A Jastrow factor for the transverse-field Ising model on a triangle with three tails

Each site has a spin ½ with Pauli matrices X, Y, Z, and a string is a product of these. Enclose the lowest eigenvalue E₀ of
  (a) H = Z₁Z₂ + Z₁Z₃ + Z₁Z₄ + Z₂Z₃ + Z₂Z₅ + Z₃Z₆ − 4X₁ − 4X₂ − 4X₃ − 4X₄ − 4X₅ − 4X₆
  (b) H = −2Z₁Z₂ − 2Z₁Z₃ − Z₁Z₄ − 2Z₂Z₃ − Z₂Z₅ − Z₃Z₆ − 5X₁ − 5X₂ − 5X₃ − 5X₄ − 5X₅ − 5X₆
  (c) H = −Z₁Z₂ − Z₁Z₃ − Z₁Z₄ − Z₂Z₃ − Z₂Z₅ − Z₃Z₆ − 4X₁ − 4X₂ − 4X₃ − 4X₄ − 4X₅ − 4X₆

Bounds are rounded outwards (lower ones down, upper ones up). Percentages come from the rounded numbers as printed.

(a) Call a bond broken if its ZZ term is positive, and let ψ be the product of a factor x for each broken bond. No off-diagonal element of H is positive, so the least value of Hψ/ψ is a lower bound (Barta). Flipping a spin multiplies ψ by x for each of its bonds that breaks, and by 1/x for each that heals. Divide the size of each ZZ coupling into shares for its first and second site. Then Hψ/ψ is a sum over sites of a field term, the coefficient of X times those factors, and a bond term, the shares of the broken bonds minus those of the others. Each site can be minimized separately. Take
bond | x | shares of its two sites
1–2 | 7/8 | 1/2, 1/2
1–3 | 7/8 | 1/2, 1/2
1–4 | 7/8 | 1/2, 1/2
2–3 | 7/8 | 1/2, 1/2
2–5 | 7/8 | 1/2, 1/2
3–6 | 7/8 | 1/2, 1/2
Each line names a site's bonds, and gives its field term plus its bond term for every pattern, in binary order with 1 for broken (00, 01, 10, 11 for two bonds):
  sites 1 (1–2, 1–3, 1–4), 2 (1–2, 2–3, 2–5) and 3 (1–3, 2–3, 3–6), x = (7/8, 7/8, 7/8), shares (1/2, 1/2, 1/2): −343/128 − 3/2, −7/2 − 1/2, −7/2 − 1/2, −32/7 + 1/2, −7/2 − 1/2, −32/7 + 1/2, −32/7 + 1/2, −2048/343 + 3/2; least −3067/686
  sites 4 (1–4), 5 (2–5) and 6 (3–6), x = (7/8), shares (1/2): −7/2 − 1/2, −32/7 + 1/2; least −57/14
So E₀ ≥ −3067/686 − 3067/686 − 3067/686 − 57/14 − 57/14 − 57/14 = −8790/343 ≥ −25.6269.

For an upper bound, take these blocks side by side (unnormalized, with Z = 1 on ↑):
  5|↑↑↑⟩ + 6|↑↑↓⟩ + 7|↑↓↑⟩ + 6|↑↓↓⟩ + 6|↓↑↑⟩ + 7|↓↑↓⟩ + 6|↓↓↑⟩ + 5|↓↓↓⟩ on sites 1, 3 and 6, with ⟨X₁⟩ = ⟨X₆⟩ = 72/73, ⟨Z₁⟩ = ⟨Z₃⟩ = 0, ⟨X₃⟩ = 71/73, ⟨Z₁Z₃⟩ = ⟨Z₃Z₆⟩ = −12/73
  |↑↑⟩ + |↑↓⟩ + |↓↑⟩ + |↓↓⟩ on sites 2 and 5, with ⟨X₂⟩ = ⟨X₅⟩ = 1, ⟨Z₂⟩ = ⟨Z₂Z₅⟩ = 0
  |↑⟩ + |↓⟩ on site 4, with ⟨X₄⟩ = 1, ⟨Z₄⟩ = 0
A term's mean is the product of its parts' means in the blocks. This gives ⟨H⟩ = −12/73 − 12/73 − 4·(72/73) − 4 − 4·(71/73) − 4 − 4 − 4·(72/73) = −1760/73 ≤ −24.1095.

Hence −25.6269 ≤ E₀ ≤ −24.1095, a gap of 6.3% of the trial energy's depth below the spectrum's mean (at 0). Numerically (uncertified) E₀ ≈ −24.3541, so the lower bound has 84% of the slack.

(b) Take
bond | x | shares of its two sites
1–2 | 4/5 | 1, 1
1–3 | 4/5 | 1, 1
1–4 | 7/8 | 1/2, 1/2
2–3 | 4/5 | 1, 1
2–5 | 7/8 | 1/2, 1/2
3–6 | 7/8 | 1/2, 1/2
The site terms are
  sites 1 (1–2, 1–3, 1–4), 2 (1–2, 2–3, 2–5) and 3 (1–3, 2–3, 3–6), x = (4/5, 4/5, 7/8), shares (1, 1, 1/2): −14/5 − 5/2, −128/35 − 3/2, −35/8 − 1/2, −40/7 + 1/2, −35/8 − 1/2, −40/7 + 1/2, −875/128 + 3/2, −125/14 + 5/2; least −45/7
  sites 4 (1–4), 5 (2–5) and 6 (3–6), x = (7/8), shares (1/2): −35/8 − 1/2, −40/7 + 1/2; least −73/14
So E₀ ≥ −45/7 − 45/7 − 45/7 − 73/14 − 73/14 − 73/14 = −489/14 ≥ −34.9286.

For an upper bound, take these blocks side by side:
  3|↑↑↑⟩ + 2|↑↑↓⟩ + 2|↑↓↑⟩ + 2|↑↓↓⟩ + 2|↓↑↑⟩ + 2|↓↑↓⟩ + 2|↓↓↑⟩ + 3|↓↓↓⟩ on sites 1, 2 and 3, with ⟨X₁⟩ = ⟨X₂⟩ = ⟨X₃⟩ = 20/21, ⟨Z₁⟩ = ⟨Z₂⟩ = ⟨Z₃⟩ = 0, ⟨Z₁Z₂⟩ = ⟨Z₁Z₃⟩ = ⟨Z₂Z₃⟩ = 5/21
  |↑⟩ + |↓⟩ on site 4, with ⟨X₄⟩ = 1, ⟨Z₄⟩ = 0
  |↑⟩ + |↓⟩ on site 5, with ⟨X₅⟩ = 1, ⟨Z₅⟩ = 0
  |↑⟩ + |↓⟩ on site 6, with ⟨X₆⟩ = 1, ⟨Z₆⟩ = 0
This gives ⟨H⟩ = −2·(5/21) − 2·(5/21) − 2·(5/21) − 5·(20/21) − 5·(20/21) − 5·(20/21) − 5 − 5 − 5 = −215/7 ≤ −30.7142.

Hence −34.9286 ≤ E₀ ≤ −30.7142, a gap of 14% of the trial energy's depth below the spectrum's mean (at 0). Numerically E₀ ≈ −30.8761, so the lower bound has 96% of the slack.

(c) Take
bond | x | shares of its two sites
1–2 | 7/8 | 1/2, 1/2
1–3 | 7/8 | 1/2, 1/2
1–4 | 7/8 | 1/2, 1/2
2–3 | 7/8 | 1/2, 1/2
2–5 | 7/8 | 1/2, 1/2
3–6 | 7/8 | 1/2, 1/2
The site terms are
  sites 1 (1–2, 1–3, 1–4), 2 (1–2, 2–3, 2–5) and 3 (1–3, 2–3, 3–6), x = (7/8, 7/8, 7/8), shares (1/2, 1/2, 1/2): −343/128 − 3/2, −7/2 − 1/2, −7/2 − 1/2, −32/7 + 1/2, −7/2 − 1/2, −32/7 + 1/2, −32/7 + 1/2, −2048/343 + 3/2; least −3067/686
  sites 4 (1–4), 5 (2–5) and 6 (3–6), x = (7/8), shares (1/2): −7/2 − 1/2, −32/7 + 1/2; least −57/14
So E₀ ≥ −3067/686 − 3067/686 − 3067/686 − 57/14 − 57/14 − 57/14 = −8790/343 ≥ −25.6269.

For an upper bound, take these blocks side by side:
  7|↑↑↑⟩ + 6|↑↑↓⟩ + 5|↑↓↑⟩ + 6|↑↓↓⟩ + 6|↓↑↑⟩ + 5|↓↑↓⟩ + 6|↓↓↑⟩ + 7|↓↓↓⟩ on sites 1, 3 and 6, with ⟨X₁⟩ = ⟨X₆⟩ = 72/73, ⟨Z₁⟩ = ⟨Z₃⟩ = 0, ⟨X₃⟩ = 71/73, ⟨Z₁Z₃⟩ = ⟨Z₃Z₆⟩ = 12/73
  |↑↑⟩ + |↑↓⟩ + |↓↑⟩ + |↓↓⟩ on sites 2 and 5, with ⟨X₂⟩ = ⟨X₅⟩ = 1, ⟨Z₂⟩ = ⟨Z₂Z₅⟩ = 0
  |↑⟩ + |↓⟩ on site 4, with ⟨X₄⟩ = 1, ⟨Z₄⟩ = 0
This gives ⟨H⟩ = −12/73 − 12/73 − 4·(72/73) − 4 − 4·(71/73) − 4 − 4 − 4·(72/73) = −1760/73 ≤ −24.1095.

Hence −25.6269 ≤ E₀ ≤ −24.1095, a gap of 6.3% of the trial energy's depth below the spectrum's mean (at 0). Numerically E₀ ≈ −24.4017, so the lower bound has 81% of the slack.